Handy–Bessis bounds for a superconducting island with Josephson energy −5 cos φ + 30 cos 4φ

A superconducting island has H = 4n² + V in units of its charging energy e²/2C, with V = −5 cos φ + 30 cos 4φ. The phase φ has period 2π, and n = −i d/dφ counts Cooper pairs, with no cut-off. Bound the lowest level, E₀.

Bounds, including derived ones, are rounded outwards (lower ones down, upper ones up). Widths come from the printed numbers.

The lowest state has no node, so cₜ = ∫ψ cos tφ dφ are the moments of a positive measure. For a test function h, (H − E)h = R with
  R = −4h″ + (−5 cos φ + 30 cos 4φ − E)h.
At E = E₀, ∫Rψ dφ = 0. Taking h = cos tφ gives
  15cₜ₊₄ − 2.5cₜ₊₁ + [4t² − E]cₜ − 2.5cₜ₋₁ + 15cₜ₋₄ = 0
With c₀ = 1, in terms of E, c₁, c₂ and c₃,
  c₄ = (E + 5c₁)/30
  c₅ = (5 − 8c₁ + 2Ec₁ + 5c₂ − 30c₃)/30
  c₆ = (5c₁ − 62c₂ + 2Ec₂ + 5c₃)/30
  c₇ = (E − 175c₁ + 30c₂ − 432c₃ + 12Ec₃)/180
  c₈ = (−875 − 128E + 2E² − 680c₁ + 20Ec₁ + 25c₂)/900

Their Toeplitz matrix must be positive. Where that fails, some h has R > 0, which the integral above forbids at E₀. At E = −10,
  h = 33.5 + 8.6 cos φ + 2.4 cos 2φ − 5 cos 3φ − 13 cos 4φ − 2 cos 5φ + cos 8φ
  h″ = −8.6 cos φ − 9.6 cos 2φ + 45 cos 3φ + 208 cos 4φ + 50 cos 5φ − 64 cos 8φ
  R = 118.5 − 158.1 cos φ + 89.4 cos 2φ − 74.5 cos 3φ + 75.5 cos 4φ − 58.5 cos 5φ + 41 cos 6φ − 77.5 cos 7φ + 71 cos 8φ − 32.5 cos 9φ + 15 cos 12φ
R is positive, with minimum 1.2 at φ ≈ ±0.188. As h > 0 too, the local energy E + R/h exceeds E, and E₀ > −10 (Barta).
At E = −6.5,
  h = −29.5 − 80 cos φ − 3 cos 2φ + 27 cos 3φ + 15 cos 4φ + 12 cos 5φ − 2 cos 7φ − cos 8φ
  h″ = 80 cos φ + 12 cos 2φ − 243 cos 3φ − 240 cos 4φ − 300 cos 5φ + 98 cos 7φ + 64 cos 8φ
  R = 233.25 − 100 cos φ + 20 cos 2φ − 112.5 cos 3φ + 60 cos 4φ + 40.5 cos 5φ − 70 cos 6φ + 2.5 cos 7φ − 32.5 cos 8φ + 182.5 cos 9φ − 30 cos 11φ − 15 cos 12φ
R is positive, with minimum 7.6 at φ ≈ ±1.03. Here h changes sign at φ ≈ ±1.73. Kept only where h < 0, so that hR < 0, the test function is a trial state of energy below E, so E₀ < −6.5.
The table has the best bounds found as more moments are used, each with an exactly checked h. Diagonalization guides the search for E. The interval's width is relative to the first excitation energy, E₁ − E₀ ≈ 3.01.

moments up to | largest parity block | E₀ | width | seconds
harmonic 4 | 3 | [−33.7, 35.4] | 23 | 0.04
harmonic 6 | 4 | [−32.2, 28.0] | 20 | 0.02
harmonic 8 | 5 | [−15.2, 2.6] | 5.9 | 0.03
harmonic 10 | 6 | [−14.3, −1.7] | 4.2 | 0.03
harmonic 12 | 7 | [−9.8, −7.2] | 0.86 | 0.04
harmonic 14 | 8 | [−9.33, −8.54] | 0.26 | 0.04
harmonic 16 | 9 | [−8.985, −8.898] | 0.029 | 0.06
harmonic 20 | 11 | [−8.9437, −8.9417] | 6.6×10⁻⁴ | 0.09
harmonic 24 | 13 | [−8.942703, −8.942677] | 8.6×10⁻⁶ | 0.1
harmonic 28 | 15 | [−8.94268994, −8.94268972] | 7.3×10⁻⁸ | 0.2

E₀ is concave in the coefficient of cos φ in V, with slope ⟨cos φ⟩. The same method gives E₀ ≥ −9.1435876 at −5.3 and E₀ ≥ −8.743363 at −4.7. The chords to E₀ ≤ −8.94268972 at −5 put ⟨cos φ⟩ in [0.6644, 0.6697], and diagonalization gives 0.6672.

Perturbation theory about the free island multiplies its lowest state by 1 + h₁ + h₂ + …, with
  h₁ = (40 cos φ − 15 cos 4φ)/32
  h₂ = (4800 cos 2φ − 13600 cos 3φ − 4896 cos 5φ + 675 cos 8φ)/24576
Its energy term vanishes at order 3. Its partial sums, of the terms as rounded, compare with the best bounds on E₀ as follows.

order | energy term | sum | (sum − nearer bound)/(E₁ − E₀)
0 and 1 | 0 | 0 | 3.0
2 | −325/32 ≈ −10.1563 | −10.1563 | −0.40
4 | ≈ 1.1520 | −9.0043 | −0.020
5 | ≈ 0.5563 | −8.4480 | 0.16
6 | ≈ −0.0440 | −8.4920 | 0.15

Let E* be the lowest level for V = −5 cos φ + 15 cos 4φ. With test functions h,
  R = −4h″ + (−5 cos φ + 15 cos 4φ − E)h
  7.5cₜ₊₄ − 2.5cₜ₊₁ + [4t² − E]cₜ − 2.5cₜ₋₁ + 7.5cₜ₋₄ = 0
  c₄ = (E + 5c₁)/15
  c₅ = (5 − 8c₁ + 2Ec₁ + 5c₂ − 15c₃)/15
  c₆ = (5c₁ − 47c₂ + 2Ec₂ + 5c₃)/15
At E = −8,
  h = 4.8 − cos 4φ
  h″ = 16 cos 4φ
  R = 30.9 − 24 cos φ + 2.5 cos 3φ + 2.5 cos 5φ − 7.5 cos 8φ
R is positive, with minimum 2.5 at φ ≈ ±0.748. Also h > 0, so E* > −8.
At E = −1.9,
  h = −1270 − 1330 cos φ − 130 cos 2φ + 260 cos 3φ + 300 cos 4φ + 100 cos 5φ + cos 6φ
  h″ = 1330 cos φ + 520 cos 2φ − 2340 cos 3φ − 4800 cos 4φ − 2500 cos 5φ − 36 cos 6φ
  R = 3162 + 1528 cos φ − 619.5 cos 2φ − 546 cos 3φ − 180 cos 4φ − 537.5 cos 5φ − 1079.1 cos 6φ + 1947.5 cos 7φ + 2250 cos 8φ + 750 cos 9φ + 7.5 cos 10φ
R is positive, with minimum 53 at φ ≈ ±0.366. Here h < 0, so the local energy E + R/h is below E, and E* < −1.9.
Moments up to harmonic 28 put E* in [−3.93931106, −3.93931105], and E* − E₀ in [5.00337866, 5.00337889].